Bose–Hubbard model on the body-centred cubic lattice at fixed chemical potential: moment bootstrap

Each site of the infinite body-centred cubic lattice holds any number of bosons, n = b†b. A site has 8 neighbours.
H = −Σ_⟨ij⟩ (b_i†b_j + h.c.) + 5 Σ n_i(n_i − 1) − 2 Σ n_i.
Bound e, the lowest energy per site over all particle numbers.

Bounds and proved ranges are rounded outwards (lower ends down, upper ends up). Gaps come from the rounded bounds.

For a first lower bound, dropping (b_i − b_j)†(b_i − b_j) ≥ 0 from every bond leaves 5n(n − 1) − 10n on each site. For n = 0, 1, 2, … this convex function starts 0, −10, −10, 0, so e ≥ −10.

Trial states give the upper bounds −6.768 from a mean-field product with ⟨n⟩ = 1.26 and |⟨b⟩| = 1.06; −6.786 from a product of clusters of 4 sites.

The bootstrap works with the moments of a large periodic lattice's ground state, which stays a ground state when averaged over the space group, complex conjugation and the global phase. Let 1 be a neighbour of site 0, and average over the choices. Then
e = −2⟨n⟩ + 5⟨b†²b²⟩ − 8⟨b₀†b₁⟩.
Minimizing this under constraints that the ground state obeys gives a lower bound. For any operators O, the matrix ⟨O†O′⟩ is positive (positivity), and ⟨[H, O]⟩ = 0 (stationarity). As no O can lower the energy, the matrix G(O, O′) = ½⟨O†[H, O′] + O′†[H, O]⟩ is positive too (stability). For example,
G(b, b) = 2⟨n⟩ − 10⟨b†²b²⟩ + 8⟨b₀†b₁⟩
G(b†, b†) = −2 + 18⟨n⟩ + 10⟨b†²b²⟩ − 8⟨b₀†b₁⟩
G(n, n) = 8⟨b₀†b₁⟩
G(b², b²) = −6⟨b†²b²⟩ − 20⟨b†³b³⟩ + 16⟨b₀†²b₀b₁⟩
G(b†b², b†b²) = −8⟨b†²b²⟩ − 28⟨b†³b³⟩ − 10⟨b†⁴b⁴⟩ + 16⟨b₀†²b₀b₁⟩ + 8⟨b₀†³b₀²b₁⟩
G(b†², b†²) = 12 + 144⟨n⟩ + 126⟨b†²b²⟩ + 20⟨b†³b³⟩ − 32⟨b₀†b₁⟩ − 16⟨b₀†²b₀b₁⟩
G(b, b†b²) = −8⟨b†²b²⟩ − 10⟨b†³b³⟩ + 8⟨b₀†²b₀b₁⟩

The first rung is positivity for the operators 1, b₀², b₀³, and b, b† and n on site 0 and its 8 neighbours. Later rungs add stationarity and stability, which grow with the moments in use, and these groups of operators with their adjoints (not counting any that the first rung has):
hops (16 operators): b_i†b_j, n_j on bonds at site 0
cubics (82 operators): b_i, n_i b_i, n_i b_j, b_i†b_j² on the hops' bonds
pairs (33 operators): b_i², b_i b_j there
quartics (49 operators): b_i†²b_i², b_i†²b_i b_j, n_i n_j there
integers: ⟨O†(n₀ − m)(n₀ − m − 1)O′⟩ is positive, for m = 0…3 and O of degree 2 or less
Each dual certificate is checked in interval arithmetic. Its residual is controlled by a priori bounds ⟨b†ᵏbᵏ⟩ ≤ 2.0, 2.0, 2.3, 3.1, … for k = 1, 2, …, which follow from G(bᵏ, bᵏ) ≥ 0.

Each row keeps the earlier constraints. Where there was a choice, the first column shows the gap that each candidate would leave, and the best was taken. Gaps to −6.786 are relative to the size of the best trial state's hopping energy, which is 8.96.
gap if added | added | moments | largest matrix | e ≥ | gap | seconds (other candidates excluded)
– | first rung | 11 | 10 | −11.251 | 50% | 0.02
– | stationarity and stability | 18 | 10 | −11.251 | 50% | 0.03
hops 9.4%, cubics 13%, pairs 50%, quartics 37%, integers 36% | hops | 87 | 26 | −7.627 | 9.4% | 0.1
cubics 5.3%, pairs 6.9%, quartics 4.7%, integers 9.4% | quartics | 215 | 75 | −7.204 | 4.7% | 0.4
cubics 3.8%, pairs 4.7%, integers 4.3% | cubics | 611 | 75 | −7.128 | 3.8% | 2
pairs 3.8%, integers 3.8% | pairs | 611 | 75 | −7.127 | 3.8% | 3
– | integers | 611 | 75 | −7.126 | 3.8% | 3
The last rung has 36 stationarity equations. Its gap is 7.3% without stability, 5.7% without hops, 5.3%* without quartics, 4.2% without cubics and still 3.8% without any one of stationarity, pairs or integers. An asterisk means that the solver stalled short of the optimum, and the entry is the best that was certified with those constraints or some of them.

Some optimal moments of the first and last rungs follow. They are uncertified, and quantities at an optimum use their unrounded values. Extremizing a moment on the last rung, with the energy held below the best trial state's, proves a range for it. A dash marks a first-rung moment that isn't in e.
moment | first rung | last rung | proved range
⟨n⟩ | 1.50 | 1.28 | 1.14 to 1.36
⟨b†²b²⟩ | 0.75 | 0.93 | 0.68 to 1.07
⟨b₀†b₁⟩ | 1.50 | 1.15 | 0.98 to 1.22
⟨n₀n₁⟩ | – | 1.57 | 1.25 to 1.77
⟨b†³b³⟩ | – | 0.35 | 0.20 to 0.45
At the last optimum, G(b, b†b²)² ≤ G(b, b) G(b†b², b†b²) reads 2.03² ≤ 2.47 × 4.05. The density is strictly between 1 and 2, which excludes a Mott insulator of integer filling. In all, −7.126 ≤ e ≤ −6.786. Fitted to the last rung's moments, the operator A ≈ b₀ + 0.56n₀b₀ − 0.18 Σ_j b_j + 0.016n₀ Σ_j b_j − 0.037 Σ_j n_j b_j has ⟨A†A⟩ = 0.000074 before rounding, against 1.3 for its first term alone, so its square is a nearly tight constraint.

With stationarity, stability, hops, quartics and cubics added, at other chemical potentials:
coefficient of Σ n | e ≥ | trial state's e | ⟨n⟩
3 | −2.08 | −1.84 | 0.56 to 0.82
1/2 | −4.26 | −3.96 | 0.86 to 1.10
−9/2 | −10.67 | −10.27 | 1.41 to 1.63
−7 | −14.86 | −14.43 | 1.67 to 1.89